Quantum free energy of a triangle of quartic wells at T = 1/2

With ħ and Boltzmann's constant 1, H = (p_x² + p_y² + p_z²)/2 + V on the whole of space, and V = −(1/2)x² − (1/2)xy − (1/2)xz − (1/2)y² − (1/2)yz − (1/2)z² + x⁴ + y⁴ + z⁴. Bound F = −T ln Z, where Z = tr e^(−H/T).

Bounds are rounded outwards (lower ones down, upper ones up), and the gaps between them come from the printed numbers, unless stated otherwise.

Take a Gaussian state centred at 0 with covariances [8/25, 1/25, 1/25; 1/25, 8/25, 1/25; 1/25, 1/25, 8/25] in position and [11/12, −1/12, −1/12; −1/12, 11/12, −1/12; −1/12, −1/12, 11/12] in momentum. By Wick, ⟨x⁴⟩ = 192/625, ⟨y⁴⟩ = 192/625, ⟨z⁴⟩ = 192/625, ⟨x²⟩ = 8/25, ⟨xy⟩ = 1/25, ⟨xz⟩ = 1/25, ⟨y²⟩ = 8/25, ⟨yz⟩ = 1/25 and ⟨z²⟩ = 8/25, so ⟨H⟩ = 11/8 + 192/625 + 192/625 + 192/625 − 4/25 − 1/50 − 1/50 − 4/25 − 1/50 − 4/25 = 8783/5000. The covariances' product has eigenvalues (n + ½)² = 7/25, 7/25, 3/10, and those Bose occupations give the entropy S = Σ[(n + 1)ln(n + 1) − n ln n] ≈ 0.4593. Any state has ⟨H⟩ − TS ≥ F (Gibbs–Bogoliubov), so F ≤ 1.5270.

Oscillator states |n,m,l⟩ of frequencies 5/3, 5/3 and 5/3 have ⟨H⟩ = (27/50)n² + (27/50)m² + (27/50)l² + (161/150)n + (161/150)m + (161/150)l + 161/100, whose lowest values are 1.610, 3.223, 3.223, 3.223, 4.837, 4.837, 4.837. By Peierls's inequality their Boltzmann factors sum to at most Z, so all those with n, m, l ≤ 9 together give F ≤ 1.5514.

From below, V = (3/4)x² − (1/2)xy − (1/2)xz + (3/4)y² − (1/2)yz + (3/4)z² − 75/64 + P with P = (x² − 5/8)² + (y² − 5/8)² + (z² − 5/8)² ≥ 0. Dropping P lowers every level, and leaves a harmonic well with floor −75/64, Hessian [3/2, −1/2, −1/2; −1/2, 3/2, −1/2; −1/2, −1/2, 3/2] and ω² = 1/2, 2, 2. The floor plus Σ T ln(2 sinh(ω/2T)), about −1.1719 + 0.2143 + 0.6766 + 0.6766, gives F ≥ 0.3956.

Another split, picked for its gap in a larger basis, is V = (7/2)x² − (1/2)xy − (1/2)xz + (7/2)y² − (1/2)yz + (7/2)z² − 12 + P with P = (x² − 2)² + (y² − 2)² + (z² − 2)². Now keep P, and let Π project on the harmonic well's states of few quanta. The levels of ΠHΠ bound F from above. Replacing P by the smaller PΠ(ΠPΠ)⁻¹ΠP (Bazley–Fox) bounds it from below, and changes only finitely many harmonic levels, so the rest sum exactly. Gaps are relative to the estimated mean energy above V's minimum, Δ ≈ 2.49.
quanta | states | F ≥ | F ≤ | gap/Δ | time
1 | 4 | −3.741 | 1.943 | 228% | <0.01 s
2 | 10 | −1.479 | 1.527 | 121% | 0.01 s
3 | 20 | 0.623 | 1.480 | 34% | 0.01 s
4 | 35 | 1.384 | 1.445 | 2.4% | 0.02 s
6 | 84 | 1.4294 | 1.4327 | 0.13% | 0.07 s
8 | 165 | 1.43081 | 1.43117 | 0.014% | 0.2 s
11 | 364 | 1.430947 | 1.430968 | 0.00084% | 1 s
14 | 680 | 1.4309546 | 1.4309555 | 3.6×10⁻⁵% | 4 s
With 84 states the first levels lie in [1.5136, 1.5146], [2.66, 2.69], [3.18, 3.20], [3.18, 3.20], [4.04, 4.08], [4.61, 4.64], [4.61, 4.64]. With the first split, 84 states would leave an unrounded gap of 3.3% of Δ. That split's harmonic bound beats the first row's lower bound.

These are the bounds on F over a range of temperatures, with each simple method's parameters chosen anew.
T | harmonic: F ≥ | 680 states | Gaussian: F ≤ | Peierls: F ≤
1 | −0.526 | [0.825, 0.826] | 1.012 | 1.010
1/2 | 0.395 | [1.430, 1.431] | 1.527 | 1.552
1/4 | 0.591 | [1.510, 1.511] | 1.587 | 1.609
1/8 | 0.622 | [1.513, 1.514] | 1.587 | 1.610